A ring of 24 squares around 1/3 of a flux quantum

· A · · B · ·
· C D E F G H
· I J K ○ L M
N O P ○ ○ Q R
S T U V W X ·

A flux f = 1/3 threads the hole ○, and the lettered unit squares are field-free, with Neumann walls. Bound the lowest eigenvalue λ₁ of the continuum magnetic Laplacian.

Bounds, including those on the difference between two levels, are rounded outwards (lower ones down, upper ones up). Gaps and that difference come from the printed bounds.

For an upper bound, let ψ have constant modulus, and let its phase change only across the strips from the hole to the outside: V and W of length 1; BF, EK, LM and QR of length 2; IJK and NOP of length 3. They cross at right angles in K, and add like resistors, to Σ1/length = 14/3, so λ₁ ≤ (2π/3)²/(24×14/3) ≤ 0.0392.

From below, split ψ into its means on the squares and a remainder, which costs at least π². That gives 1/λ₁ ≤ 1/a + 1/π², where a is the lowest level of the squares' graph Laplacian, with the phase 2π/3 on UV. Less 0.0182, that matrix has these Gaussian pivots:

square | neighbours | diagonal | pivot
A | C | 0.9818 | 0.982
B | F | 0.9818 | 0.982
C | A D I | 2.9818 | 1.963
D | C E J | 2.9818 | 2.472
E | D F K | 2.9818 | 2.577
F | B E G | 2.9818 | 1.575
G | F H L | 2.9818 | 2.347
H | G M | 1.9818 | 1.556
I | C J O | 2.9818 | 2.346
J | D I K P | 3.9818 | 2.828
K | E J | 1.9818 | 0.894
L | G M Q | 2.9818 | 2.406
M | H L R | 2.9818 | 1.639
N | O S | 1.9818 | 1.982
O | I N P T | 3.9818 | 2.854
P | J O U | 2.9818 | 1.763
Q | L R X | 2.9818 | 2.383
R | M Q | 1.9818 | 0.619
S | N T | 1.9818 | 1.354
T | O S U | 2.9818 | 1.355
U | P T V | 2.9818 | 0.928
V | U W | 1.9818 | 0.905
W | V X | 1.9818 | 0.877
X | Q W | 1.9818 | 0.0031

All 24 are positive, so a > 0.0182 and λ₁ ≥ 0.0181. On Crouzeix–Raviart triangles of diameter h:

h | edges | Liu's bound | linear Ritz | gap/Ritz | time
1 | 161 | 0.0199 | 0.0247 | 19% | 20 ms
1/2 | 610 | 0.0211 | 0.0231 | 8.7% | 50 ms
1/4 | 2372 | 0.02167 | 0.02244 | 3.4% | 80 ms
1/8 | 9352 | 0.02190 | 0.02221 | 1.4% | 0.3 s

Given Liu's bound on a higher level, Lehmann–Goerisch with quartic elements encloses two.

f | graph bound | given | λ₁ | λ₂ | strips' bound
1/12 | 0.00119 | λ₃ ≥ 0.322 | 0.001459 to 0.001460 | 0.1415 to 0.1416 | π²/4032 ≤ 0.00245
1/6 | 0.00478 | λ₃ ≥ 0.337 | 0.005787 to 0.005788 | 0.1290 to 0.1291 | π²/1008 ≤ 0.00980
1/4 | 0.0105 | λ₃ ≥ 0.357 | 0.01280 to 0.01281 | 0.1125 to 0.1126 | π²/448 ≤ 0.0221
1/3 | 0.0181 | λ₃ ≥ 0.379 | 0.02205 to 0.02206 | 0.09495 to 0.09497 | π²/252 ≤ 0.0392
5/12 | 0.0266 | λ₃ ≥ 0.397 | 0.03215 to 0.03216 | 0.07934 to 0.07935 | 25π²/4032 ≤ 0.0612
1/2 | 0.0313 | λ₃ ≥ 0.406 | 0.03784 to 0.03785 | 0.07174 to 0.07175 | π²/112 ≤ 0.0882

At f = 1/2 they avoid crossing by 0.0338 to 0.0340, and the lower quartic state has these probabilities, in percent and uncertified:

   ·  7.5    ·    ·  4.1    ·    ·
   ·  7.1  6.6  5.5  3.9  2.4  1.8
   ·  6.8  6.4  5.9    ○  1.4  1.3
 6.7  6.3  5.6    ○    ○  0.4  0.7
 6.6  5.9  4.5  2.2  0.4 <0.1    ·